Ground-state bootstrap of two planar rotors with cosine coupling

The angles φⱼ have period 2π, and nⱼ = −i ∂/∂φⱼ has no cut-off. H = n₁² + 0.5n₂² + V, with
  V = 2 cos 2φ₁ − cos(φ₁ − φ₂) + 2 cos 2φ₂.
Bound the ground energy E₀ on both sides.

Bounds are rounded outwards (lower ones down, upper ones up). Gaps and growth factors come from the printed numbers.

The ground state is invariant under (φ₁, φ₂) → (−φ₁, −φ₂) and (φ₁, φ₂) → (φ₁ + π, φ₂ + π). For an angle θ, write i[H, θ] = 2κm with [θ, m] = i, and V′ = i[m, V]. The stationarity of m sin tθ is the recursion 2κt⟨m cos tθ m⟩ = ⟨V′ sin tθ⟩ − ½κt³⟨cos tθ⟩. For instance, at t = 1:
  θ = 2φ₁: κ = 4, m = 0.5n₁, V′ = −2 sin 2φ₁ + 0.5 sin(φ₁ − φ₂)
    ⟨m cos θ m⟩ = (−4 − 8⟨cos 2φ₁⟩ + ⟨cos(φ₁ + φ₂)⟩ + 4⟨cos 4φ₁⟩ − ⟨cos(3φ₁ − φ₂)⟩)/32
  θ = φ₁ − φ₂: κ = 1.5, m = (2n₁ − n₂)/3, V′ = (−8 sin 2φ₁ + 3 sin(φ₁ − φ₂) + 4 sin 2φ₂)/3
    ⟨m cos θ m⟩ = (6 − 24⟨cos(φ₁ + φ₂)⟩ − 9⟨cos(φ₁ − φ₂)⟩ + 16⟨cos(3φ₁ − φ₂)⟩ − 6⟨cos(2φ₁ − 2φ₂)⟩ + 8⟨cos(φ₁ − 3φ₂)⟩)/36
  θ = 2φ₂: κ = 2, m = 0.5n₂, V′ = −0.5 sin(φ₁ − φ₂) − 2 sin 2φ₂
    ⟨m cos θ m⟩ = (−4 + ⟨cos(φ₁ + φ₂)⟩ − 4⟨cos 2φ₂⟩ − ⟨cos(φ₁ − 3φ₂)⟩ + 4⟨cos 4φ₂⟩)/16

For a real periodic F, H is the local energy ε = (H exp F)/exp F plus a positive form in the operators ∂ⱼ − ∂ⱼF. Take
  F = −0.36 cos 2φ₁ + 0.17 cos(φ₁ − φ₂) − 0.59 cos 2φ₂
  ∂₁F = 0.72 sin 2φ₁ − 0.17 sin(φ₁ − φ₂)
  ∂₂F = 0.17 sin(φ₁ − φ₂) + 1.18 sin 2φ₂
  ε = −0.628975 + 0.56 cos 2φ₁ + 0.2227 cos(φ₁ + φ₂) − 0.745 cos(φ₁ − φ₂) + 0.82 cos 2φ₂ + 0.2592 cos 4φ₁ − 0.1224 cos(3φ₁ − φ₂) + 0.021675 cos(2φ₁ − 2φ₂) − 0.1003 cos(φ₁ − 3φ₂) + 0.3481 cos 4φ₂
A sum of squares proves ε ≥ −2.37, so E₀ ≥ −2.37. With more harmonics,
  F = −0.31 cos 2φ₁ − 0.26 cos(φ₁ + φ₂) + 0.39 cos(φ₁ − φ₂) − 0.58 cos 2φ₂ − 0.01 cos 4φ₁ − 0.03 cos 4φ₂
  ε = −0.697775 + 0.6845 cos 2φ₁ + 0.078 cos(φ₁ + φ₂) − 0.727 cos(φ₁ − φ₂) + 0.8211 cos 2φ₂ + 0.0322 cos 4φ₁ + 0.1768 cos(3φ₁ + φ₂) − 0.2522 cos(3φ₁ − φ₂) + 0.0507 cos(2φ₁ + 2φ₂) + 0.114075 cos(2φ₁ − 2φ₂) + 0.1742 cos(φ₁ + 3φ₂) − 0.2418 cos(φ₁ − 3φ₂) + 0.0964 cos 4φ₂ + 0.0248 cos 6φ₁ + 0.0104 cos(5φ₁ + φ₂) − 0.0156 cos(5φ₁ − φ₂) + 0.0156 cos(φ₁ + 5φ₂) − 0.0234 cos(φ₁ − 5φ₂) + 0.0696 cos 6φ₂ + 0.0008 cos 8φ₁ + 0.0036 cos 8φ₂
Now ε ≥ −2.12, so E₀ ≥ −2.12.

At level L, an operator O combines products of up to L of V's exponentials, and of up to L − 1 with one nⱼ. Every state has ⟨O†O⟩ ≥ 0, and the ground state is stationary and has ⟨O†[H, O]⟩ ≥ 0 too. The least and greatest ⟨H⟩ that they allow bound E₀, by exactly checked semidefinite duals. The gap is from the lower bound to the best trial energy, relative to the energy gained from V, −E₀ ≈ 1.80.

L | operators | lower, from ⟨O†O⟩ alone | lower | upper | gap | seconds
1 | 9 | −2.21 | −2.08 | none | 0.15 | 0.08
2 | 35 | −1.825 | −1.8107 | −0.01 | 0.0045 | 0.6
3 | 85 | −1.8047 | −1.802535 | −0.36 | 1.3×10⁻⁵ | 7

Trial states give E₀ ≤ −1.788 (a product state) and E₀ ≤ −1.802512 (all |nⱼ| ≤ 15). With constraints left out at level 2:

restriction | lower | distance from the best trial energy grows by
no exponential multiplies an nⱼ | −1.863 | ×7.4
only multiples of one term's angle | −1.831 | ×3.5
⟨O†[H, O]⟩ ≥ 0 only at level 1, stationarity kept | −1.824 | ×2.6
no product of two exponentials | −1.857 | ×6.7
no new operator uses φ₁ − φ₂ | −1.850 | ×5.8

The constraints bound other means too. The last two columns are uncertified.

mean of | certified at level 2, with ⟨H⟩ ≤ the trial energy | an optimum of ⟨O†O⟩ ≥ 0 at level 1 | product state
cos(φ₁ − φ₂) | [0.724, 0.776] | 0.62 | 0.75
cos 2φ₁ | [−0.533, −0.503] | −0.58 | −0.52
cos 2φ₂ | [−0.670, −0.645] | −0.68 | −0.67
n₁² | [0.674, 0.761] | 0.52 | 0.73
n₁n₂ | [−0.085, −0.054] | 0.0017 | 0 within 10⁻⁴
n₂² | [1.12, 1.24] | 0.85 | 1.21

Second-order perturbation theory gives −1.8333, which is provably too low. The harmonic approximation min V + ½Σω, with min V ≈ −5 and ω ≈ 2.96, 4.27, gives −1.385, which is provably too high.